Proving the ground-state spin of a triangular prism as a hopping varies

The six sites have one orbital each, and the nine bonds are 1–2–3, 4–5–6, 1–3, 1–4, 2–5, 3–6 and 4–6. The Hamiltonian is H = −t Σ hᵢⱼ + U Σ nᵢ↑nᵢ↓ + V Σ (nᵢ − 1)(nⱼ − 1), where hᵢⱼ = Σσ (c†ᵢσ cⱼσ + h.c.) hops along a bond. Here t = 1, U = 6 and V = 2 on the bonds, so energies are in units of t.

Let H(λ) be this Hamiltonian with the hopping on 1–2, 1–3, 2–3 and 4–5 multiplied by λ. E(S) is the finite model's lowest energy with six electrons and total spin S. Which spin is lowest at each point of 0.6 ≤ λ ≤ 2?

Lower bounds are rounded down, intervals where the spin is proved are rounded inwards, and those that contain a crossing outwards. Percentages come from the printed intervals.

Values on a grid prove nothing in between, but each E is a minimum of functions linear in λ, and so is concave. It therefore lies above the chord through any two lower bounds, between their points, and below the straight line ⟨H(λ)⟩ of any one trial state, whose slope is that state's hopping energy on the scaled bonds per unit λ. The lower bounds below come from verified Cholesky factorizations (the numbers of multiplets are 175 for S = 0 and 189 for S = 1; 0.4 s in all), and the lines from the lowest state at each point, rounded upwards.

λ | E(0) ≥ | line above E(0) | E(1) ≥ | line above E(1) | other spins ≥
0.6 | −3.0729 | −2.644 − 0.7147λ | −2.7889 | −2.3495 − 0.7322λ | −1.8819
0.9 | −3.4458 | −1.858 − 1.764λ | −3.3338 | −0.6912 − 2.936λ | −2.0842
1 | −3.6447 | −1.3297 − 2.3148λ | −3.6447 | −0.3851 − 3.2594λ | −2.1914
1.05 | −3.7764 | −0.638 − 2.9888λ | −3.8108 | −0.2602 − 3.3814λ | −2.2863
1.2 | −4.3058 | 0.2542 − 3.7998λ | −4.3402 | 0.0525 − 3.6605λ | −2.5867
1.4 | −5.0989 | 0.645 − 4.1026λ | −5.0998 | 0.3886 − 3.9202λ | −3.0196
1.5 | −5.5147 | 0.799 − 4.209λ | −5.4970 | 0.5344 − 4.0208λ | −3.2482
2 | −7.7156 | 1.399 − 4.5572λ | −7.6007 | 1.1131 − 4.3568λ | −4.4827

The lines above E(0) from λ = 1.5 and 2 meet at λ ≈ 1.72315, at a height of −6.4537. The nearest rival chord, under E(1), is at −6.4359 there and clears both ends too, so S = 0 on that whole interval. Between λ = 0.9 and 1, the chord under E(1) minus the line −1.858 − 1.764λ above E(0) goes from 0.1118 to −0.0227, which gives S = 0 from 0.9 up to 0.983. Between λ = 1.05 and 1, the chord under E(0) minus the line −0.2602 − 3.3814λ above E(1) goes from 0.03427 to −0.0031, which gives S = 1 from 1.05 down to 1.005. The points were chosen one at a time, each near the middle of a long stretch that was still open. Using every interval's chords and the lines from its two ends, they decide this much:

point added | proved | share of the range left open
0.6 and 2 | S = 0 on (0.6, 0.7) and (1.9, 2) | 86%
1.5 | S = 0 on (0.6, 0.72) and (1.49, 2) | 55%
1 | S = 0 on (0.6, 0.79) and (1.47, 2) | 49%
1.2 | S = 0 on (0.6, 0.79) and (1.46, 2); S = 1 on (1.11, 1.29) | 35%
0.9 | S = 0 on (0.6, 0.99) and (1.46, 2); S = 1 on (1.11, 1.29) | 21%
1.4 | S = 0 on (0.6, 0.99) and (1.41, 2); S = 1 on (1.11, 1.4) | 9.3%
1.05 | S = 0 on (0.6, 0.9997) and (1.4089, 2); S = 1 on (1.0004, 1.4032) | 0.46%

The singlet and the triplet cross somewhere in 0.9997 ≤ λ ≤ 1.0004. At λ = 1 their lines' slopes are −2.3148 and −3.2594, so raising λ favours the triplet. The triplet and the singlet cross somewhere in 1.4032 ≤ λ ≤ 1.4089. At λ = 1.4 their lines' slopes are −3.9202 and −4.1026, so raising λ favours the singlet.